Lowest level of a hexomino with free, attractive and hard walls

A · · · ·
B C D E F

In the union of these 6 unit squares, a particle has the energy ∫|∇ψ|² + ∮αψ², so that ∂ψ/∂n + αψ = 0 on the boundary. Here α = ∞ (hard, ψ = 0) along the right of A; α = −1 along the left of AB and the top of A; and α = 0 (free, or Neumann) on every other wall. Bound the lowest eigenvalue λ, in the continuum, and decide its sign. Also bound s = ∫ψ² over the walls with α = −1, for the normalized ground state.

Bounds are rounded outwards (lower ones down, upper ones up). Gaps and the bounds on s come from the printed numbers.

Along a straight run of squares, the energy per unit probability is at least the lowest level of an interval with the same length and end coefficients.

direction | runs | length | α at the ends | level ≥
along x | A | 1 | −1, ∞ | 0
along x | BCDEF | 5 | −1, 0 | −1.001
along y | AB | 2 | −1, 0 | −1.067
along y | C, D, E, F | 1 | 0, 0 | 0

No square's two runs are cheaper than B's, so slicing gives λ ≥ −2.068.

From above, try a piecewise bilinear ψ with these corner values:

19  0  ·  ·  ·  ·
 8  0  0  0  0  0
 5  2  0  0  0  0

Summed over A to F, ∫|∇ψ|² = (1396 + 208 + 16 + 0 + 0 + 0)/6 = 270 and ∫ψ² = (2308 + 604 + 16 + 0 + 0 + 0)/36 = 244/3. The integral of ψ² is 1067/3 where α = −1. So λ ≤ −257/244 ≤ −1.053.

Hersch's method gives each shared edge its own number p, and adds p∫ψ² over that edge to the energy on one side and −p∫ψ² on the other, which changes nothing in total. Each square then separates into intervals with these Robin coefficients at their ends (α at walls), and λ is at least the lowest square's level. The table gives each interval's two coefficients and its ground state, with rounded constants and coordinates measured within the square, and adds up the exact levels, each rounded down.

square | x ends: ground state | y ends: ground state | level ≥
A | (−1, ∞): (1−x) | (0.3, −1): cosh(1.13y + 0.27) | −1.275
B | (−1, 1.1): sinh(0.985(1−x) + 1.4) | (0, −0.3): cosh(0.577y) | −0.970 − 0.333 = −1.303
C | (−1.1, 1.1): exp(−1.1x) | (0, 0): 1 | −1.210
D | (−1.1, 1.1): exp(−1.1x) | (0, 0): 1 | −1.210
E | (−1.1, 0.9): cosh(1.13(1−x) + 1.1) | (0, 0): 1 | −1.269
F | (−0.9, 0): cosh(1.12(1−x)) | (0, 0): 1 | −1.247

Hence λ ≥ −1.303, set by B. Subdividing tightens this. Each row below uses the optimal p on its grid for the lower bound, and Rayleigh–Ritz with piecewise biquadratic functions for the upper one. The best trial state's kinetic energy is 3.14. Graded parts grow as 1:3:5:… from both ends.

parts per side | numbers p | functions | lower | upper | gap/kinetic energy | time
1 | 5 | 36 | −1.281 | −1.183 | 3.1% | 9 ms
2 equal | 34 | 120 | −1.262 | −1.197 | 2.1% | 10 ms
4 graded | 164 | 432 | −1.239 | −1.209 | 0.96% | 30 ms
8 graded | 712 | 1632 | −1.227 | −1.214 | 0.41% | 70 ms
16 graded | 2960 | 6336 | −1.2209 | −1.2158 | 0.16% | 0.3 s

The attraction pulls λ below zero, which the bilinear trial state is the first to prove.

If α = −1 is changed to β, the old ground state shows that the new level is at most −1.2158 + (β + 1)s.

β | lower | upper | hence
−1.5 | −3.9556 | −3.9542 | s ≤ 5.48
−1.1 | −1.6807 | −1.6755 | s ≤ 4.65
−0.9 | −0.8144 | −0.8044 | s ≥ 4.01
−0.5 | 0.0690 | 0.0767 | s ≥ 2.56

The best biquadratic trial state has s = 4.36, with 64.5% along the left of AB and 35.5% along the top of A.